Four strictly correlated electrons in a row of three Gaussian dots

On a continuous line, the density ρ is a sum of normalized peaks, with weights 2 for exp(−x²), 1 for exp(−0.25(x − 2)²) and 1 for exp(−2(x − 5)²). Pairs at distance d repel with w = 1/(d + 1). V is the least mean repulsion of any plan, a joint distribution of the four positions with density ρ.

Bounds on the repulsion are rounded outwards (lower ones down, upper ones up), but the terms of a sum to the nearest. Gaps come from the printed numbers.

Let N(x) be the mean number to the left of x. For falling, convex w, Seidl's plan is optimal (Colombo, De Pascale and Di Marino): draw t uniformly from (0, 1), and put the electrons where N(x) = t, t + 1, t + 2 and t + 3. It keeps the count in every interval as steady as whole numbers allow. Here the electrons' territories meet at x = −0.06, 0.88 and 4.22.

To bound its energy, cut t into K equal slices. Since w is convex, a pair's mean repulsion in a slice is at least w at its mean distance (Jensen), and at most the chord of w there, drawn across all distances that the positions' ranges allow (w at the least, if they are unbounded). For K = 5, with the chords from unrounded positions:
t | ranges of the positions | mean positions | repulsion ≥ | ≤
0 to 0.2 | −∞ to −0.95, −0.06 to 0.10, 0.88 to 1.21, 4.22 to 4.63 | −1.2908, 0.0173, 1.0331, 4.4499 | 0.4333 + 0.3009 + 0.1484 + 0.4961 + 0.1841 + 0.2264 ≥ 1.789 | 1.965
0.2 to 0.4 | −0.95 to −0.64, 0.10 to 0.26, 1.21 to 1.70, 4.63 to 4.90 | −0.7779, 0.1803, 1.4376, 4.7707 | 0.5107 + 0.3110 + 0.1527 + 0.4430 + 0.1789 + 0.2308 ≥ 1.827 | 1.852
0.4 to 0.6 | −0.64 to −0.42, 0.26 to 0.44, 1.70 to 2.36, 4.90 to 5.14 | −0.5215, 0.3497, 2.0205, 5.0208 | 0.5344 + 0.2823 + 0.1529 + 0.3744 + 0.1763 + 0.2500 ≥ 1.770 | 1.794
0.6 to 0.8 | −0.42 to −0.23, 0.44 to 0.64, 2.36 to 3.19, 5.14 to 5.43 | −0.32, 0.54, 2.75, 5.28 | 0.5376 + 0.2457 + 0.1515 + 0.3115 + 0.1742 + 0.2833 ≥ 1.703 | 1.729
0.8 to 1 | −0.23 to −0.06, 0.64 to 0.88, 3.19 to 4.22, 5.43 to ∞ | −0.15, 0.75, 3.74, 5.72 | 0.5263 + 0.2045 + 0.1456 + 0.2506 + 0.1675 + 0.3356 ≥ 1.630 | 1.783

Averaging over the slices, with the last upper bound standing for V in gap/V:
K | V ≥ | V ≤ | gap/V | time
1 | 1.70 | 3.59 | 108% | 0.01 s
2 | 1.73 | 2.15 | 24% | 0.02 s
5 | 1.7438 | 1.8246 | 4.6% | 0.03 s
20 | 1.7465 | 1.7551 | 0.49% | 0.1 s
100 | 1.74692 | 1.74790 | 0.056% | 0.7 s
500 | 1.746972 | 1.747129 | 0.0090% | 4 s

The dual certificate is the Kantorovich potential u, whose slope at x is the leftward force from the other electrons when one is at x. With u(−∞) = 0, uncertified and from unrounded positions:
x | ρ | N(x) | the others | u′ | u
−1.5 | 0.13 | 0.041 | 0.0, 0.9, 4.3 | 0.27 | 0.85
−1 | 0.44 | 0.174 | 0.1, 1.2, 4.6 | 0.35 | 1.01
−0.5 | 0.94 | 0.518 | 0.4, 2.1, 5.0 | 0.39 | 1.20
0 | 1.2 | 1.079 | −1.3, 1.0, 4.4 | 0.09 | 1.37
0.5 | 1.0 | 1.665 | −0.4, 2.6, 5.2 | −0.16 | 1.34
1 | 0.63 | 2.082 | −1.3, 0.0, 4.4 | −0.29 | 1.24
1.5 | 0.38 | 2.328 | −0.7, 0.2, 4.8 | −0.23 | 1.10
2 | 0.30 | 2.495 | −0.5, 0.3, 5.0 | −0.16 | 1.00
2.5 | 0.27 | 2.638 | −0.4, 0.5, 5.2 | −0.10 | 0.94
3 | 0.22 | 2.760 | −0.3, 0.6, 5.4 | −0.05 | 0.90
3.5 | 0.17 | 2.857 | −0.2, 0.7, 5.5 | −0.01 | 0.89
4 | 0.21 | 2.944 | −0.1, 0.8, 5.8 | 0.03 | 0.89
4.5 | 0.54 | 3.120 | −1.1, 0.0, 1.1 | −0.11 | 0.87
5 | 0.83 | 3.483 | −0.5, 0.3, 2.0 | −0.12 | 0.81
5.5 | 0.50 | 3.835 | −0.2, 0.7, 3.4 | −0.15 | 0.75
6 | 0.11 | 3.975 | −0.1, 0.8, 4.1 | −0.17 | 0.66

Moving the peaks, with their shapes fixed (K = 200):
centres | V ≥ | V ≤
0, 1, 2.5 | 2.25551 | 2.25620
0, 1.5, 3.75 | 1.96528 | 1.96591
0, 3, 7.5 | 1.43142 | 1.43174
0, 4, 10 | 1.22560 | 1.22601